From D towards DQG, one inequality at a time: selenoformaldehyde (H₂CSe), (6e, 6o)

The model geometry is planar C2v, with these bond lengths in Å: C–Se 1.74; each C–H 1.10. Angle: H1–C–H2 116°. H is the Coulomb Hamiltonian of 6 electrons in the 6 natural orbitals of a ¹A₁ CASSCF/cc-pVDZ solution, with 18 inner orbitals (10 a₁, 1 a₂, 3 b₁, 4 b₂) kept full. This finite model is defined by its integrals in double precision, and its lower bounds say nothing about the continuum.

Orbitals (C2v labels; main atomic weights):
1 (a₁): σ(C–H); H 1s 43%, C 2s 32%
2 (b₂): σ(C–H); C 2p 55%, H 1s 44%
3 (b₁): π(C–Se); Se 4p 56%, C 2p 43%
4 (b₁): π*(C–Se); C 2p 56%, Se 4p 44%
5 (a₁): σ*(C–H); H 1s 55%, C 2s 29%
6 (b₂): σ*(C–H); H 1s 53%, C 2p 38%

The determinant Φ with occupations |222000⟩ lies at −2438.7993 hartree. E is H's lowest singlet eigenvalue, in millihartree (mEh) from there, and −E will be called the correlation energy. Starting from the D lower bound, how much does each short violated inequality of type Q or G buy?

Energy bounds are rounded outwards (lower ones down, upper ones up). The gaps and percentages that follow come from the printed numbers.

⟨H⟩ is linear in the one- and two-electron density matrices (the moments), so its minimum under conditions that every state obeys is a lower bound, here certified in interval arithmetic. The minimizing moments are called the optimum. With annihilators a, occupations n = a†a and their total N, ⟨B†B⟩ ≥ 0 for any linear combination B of monomials aa (D), a†a† (Q) or a†a (G). The moments are spin-invariant, and obey the sum rules ⟨X(N − 6)⟩ = ⟨XS_z⟩ = 0 for X = 1 or a†a.

Full CI (55 ¹A₁ functions) gives a state Ψ with the leading weights |222000⟩ 0.919, |220200⟩ 0.058, |112011⟩ 0.0071, |202002⟩ 0.0038, |022020⟩ 0.0031, |121110⟩ 0.0029 and occupations 1.980, 1.978, 1.877, 0.124, 0.021, 0.019. Ψ proves E ≤ −73.07 and is numerically exact, so a lower bound's gap to that is its own slack. D gives E ≥ −1700.6, a gap of 2227% of the correlation energy, and DQG gives E ≥ −78.44 (7.3%, in 0.04 s). Each step below finds a few monomials that expose a violation in the last optimum, imposes the condition on all their combinations (a small block of its matrix), and minimizes again. Progress is given as a share of the way from D to DQG. Moments are uncertified, and those of the D optimum include the occupations 2.908, 2.951, 0.002, 0.003, 0.092, 0.044.

Step 1. The optimum violates G on orbitals 1, 2 [σ(C–H)]. Take B₁ = a†₁↑a₂↓ and B₂ = a†₂↑a₁↓.
rounded mean of | Ψ | D
B₁†B₁ = (1−n₁↑)n₂↓ = n₂↓ − n₁↑n₂↓ | 0.006 | 0.028
B₂†B₂ = n₁↓(1−n₂↑) = n₁↓ − n₁↓n₂↑ | 0.007 | 0.006
B₁†B₂ = a†₂↓a₁↑a†₂↑a₁↓ = −a†₂↑a†₂↓a₁↓a₁↑ | −0.004 | 2.894
In the last column the cross term's size exceeds the Cauchy–Schwarz limit √(0.028×0.006) = 0.013. For B = B₁ − B₂, ⟨B†B⟩ = 0.028 + 0.006 − 2×2.894 = −5.754, against 0.021 in Ψ. Then E ≥ −1091.6, up by 609.0, and 38% of the way.

Step 2. The optimum violates G on orbitals 1 [σ(C–H)] and 3 [π(C–Se)]. For B = a†₁↑a₃↓, B†B = (1−n₁↑)n₃↓ = n₃↓ − n₁↑n₃↓ has the mean 0.008 in Ψ, but −2.006 in that optimum. Then E ≥ −939.5, up by 152.1, and 47% of the way.

Step 3. The optimum violates Q on orbitals 1, 2 [σ(C–H)]. Take B₁ = a†₁↑a†₂↓ and B₂ = a†₁↓a†₂↑.
rounded mean of | Ψ | after step 2
B₁†B₁ = (1−n₁↑)(1−n₂↓) = 1 − n₁↑ − n₂↓ + n₁↑n₂↓ | 0.004 | −0.445
B₂†B₂ = (1−n₁↓)(1−n₂↑) = 1 − n₁↓ − n₂↑ + n₁↓n₂↑ | 0.004 | −0.445
B₁†B₂ = a₂↓a₁↑a†₁↓a†₂↑ = a†₁↓a†₂↑a₂↓a₁↑ | −0.003 | 1.275
The last column's −0.445 for B₁ is already impossible, and the cross term makes it worse. For B = B₁ − B₂, ⟨B†B⟩ = −0.445 − 0.445 − 2×1.275 = −3.440, against 0.014 in Ψ. Then E ≥ −605.6, up by 333.9, and 68% of the way.

Step 4. The optimum violates G on orbitals 2 [σ(C–H)] and 3 [π(C–Se)]. For B = a†₃↑a₂↓, B†B = n₂↓(1−n₃↑) = n₂↓ − n₂↓n₃↑ has the mean 0.060 in Ψ, but −0.680 in that optimum. Then E ≥ −530.4, up by 75.2, and 72% of the way.

Step 5. The optimum violates Q on orbital 1 [σ(C–H)]. For B = a†₁↑a†₁↓, B†B = (1−n₁↑)(1−n₁↓) = 1 − n₁↑ − n₁↓ + n₁↑n₁↓ has the mean 0.004 in Ψ, but −0.420 in that optimum. Then E ≥ −506.3, up by 24.1, and 74% of the way.

Step 6. The optimum violates Q on orbital 2 [σ(C–H)]. For B = a†₂↑a†₂↓, B†B = (1−n₂↑)(1−n₂↓) = 1 − n₂↑ − n₂↓ + n₂↑n₂↓ has the mean 0.006 in Ψ, but −0.613 in that optimum. Then E ≥ −485.3, up by 21.0, and 75% of the way.

Step 7. The optimum violates Q on orbitals 1 [σ(C–H)] and 3 [π(C–Se)]. Take B₁ = a†₁↑a†₁↓ and B₂ = a†₃↑a†₃↓.
rounded mean of | Ψ | after step 6
B₁†B₁ = (1−n₁↑)(1−n₁↓) = 1 − n₁↑ − n₁↓ + n₁↑n₁↓ | 0.004 | 0.000
B₂†B₂ = (1−n₃↑)(1−n₃↓) = 1 − n₃↑ − n₃↓ + n₃↑n₃↓ | 0.059 | −0.011
B₁†B₂ = a₁↓a₁↑a†₃↑a†₃↓ = a†₃↑a†₃↓a₁↓a₁↑ | 0.006 | −0.704
The last column's −0.011 for B₂ is already impossible, and the cross term makes it worse. For B = B₁ + B₂, ⟨B†B⟩ = 0.000 − 0.011 − 2×0.704 = −1.419, against 0.075 in Ψ. Then E ≥ −476.7, up by 8.6, and 75% of the way.

Step 8. The optimum violates Q on orbitals 2 [σ(C–H)] and 3 [π(C–Se)]. Take B₁ = a†₃↑a†₃↓ and B₂ = a†₂↑a†₂↓.
rounded mean of | Ψ | after step 7
B₁†B₁ = (1−n₃↑)(1−n₃↓) = 1 − n₃↑ − n₃↓ + n₃↑n₃↓ | 0.059 | 0.000
B₂†B₂ = (1−n₂↑)(1−n₂↓) = 1 − n₂↑ − n₂↓ + n₂↑n₂↓ | 0.006 | 0.000
B₁†B₂ = a₃↓a₃↑a†₂↑a†₂↓ = a†₂↑a†₂↓a₃↓a₃↑ | 0.002 | −0.596
In the last column B₁ has a mean square of about zero, which by Cauchy–Schwarz leaves no room for such a cross term. For B = B₁ + B₂, ⟨B†B⟩ = 0.000 + 0.000 − 2×0.596 = −1.192, against 0.069 in Ψ. Then E ≥ −469.4, up by 7.3, and 76% of the way.

Step 9. The optimum violates Q on orbitals 3 [π(C–Se)] and 4 [π*(C–Se)]. Take B₁ = a†₃↑a†₃↓ and B₂ = a†₃↑a†₄↓.
rounded mean of | Ψ | after step 8
B₁†B₁ = (1−n₃↑)(1−n₃↓) = 1 − n₃↑ − n₃↓ + n₃↑n₃↓ | 0.059 | 0.000
B₂†B₂ = (1−n₃↑)(1−n₄↓) = 1 − n₃↑ − n₄↓ + n₃↑n₄↓ | 0.002 | −0.059
B₁†B₂ = −(1 − n₃↑)a†₄↓a₃↓ | 0.001 | 0.381
The last column's −0.059 for B₂ is already impossible, and the cross term makes it worse. For B = B₁ − B₂, ⟨B†B⟩ = 0.000 − 0.059 − 2×0.381 = −0.821, against 0.059 in Ψ. Then E ≥ −401.7, up by 67.7, and 80% of the way.

Step 10. The optimum violates Q on orbitals 2 [σ(C–H)], 3 [π(C–Se)] and 4 [π*(C–Se)]. Take B₁ = a†₂↑a†₃↑ and B₂ = a†₂↑a†₄↑.
rounded mean of | Ψ | after step 9
B₁†B₁ = (1−n₂↑)(1−n₃↑) = 1 − n₂↑ − n₃↑ + n₂↑n₃↑ | 0.001 | 0.088
B₂†B₂ = (1−n₂↑)(1−n₄↑) = 1 − n₂↑ − n₄↑ + n₂↑n₄↑ | 0.010 | −0.095
B₁†B₂ = −(1 − n₂↑)a†₄↑a₃↑ | 0.000 | 0.334
The last column's −0.095 for B₂ is already impossible, and the cross term makes it worse. For B = B₁ − B₂, ⟨B†B⟩ = 0.088 − 0.095 − 2×0.334 = −0.675, against 0.011 in Ψ. Then E ≥ −373.1, up by 28.6, and 82% of the way.

Some later steps, taken in the same way:
step | type | the block's lowest eigenvalue | E ≥ | of the way | gap over −E
15 | G | −0.086 | −294.0 | 87% | 302%
20 | G | −0.066 | −281.8 | 87% | 286%
30 | G | −0.044 | −223.3 | 91% | 206%
40 | G | −0.019 | −207.6 | 92% | 184%

At step 10, withdrawing the block of step 1, 2, 3, 4, 5, 6, 7, 8, 9 or 10 would cost 354.8, 0.6, 334.0, under 0.1, under 0.1, under 0.1, 2.1, 0.5, 70.2 or 28.6 mEh. After step 40, the whole matrices still have an eigenvalue of −0.078 in Q and −0.45 in G.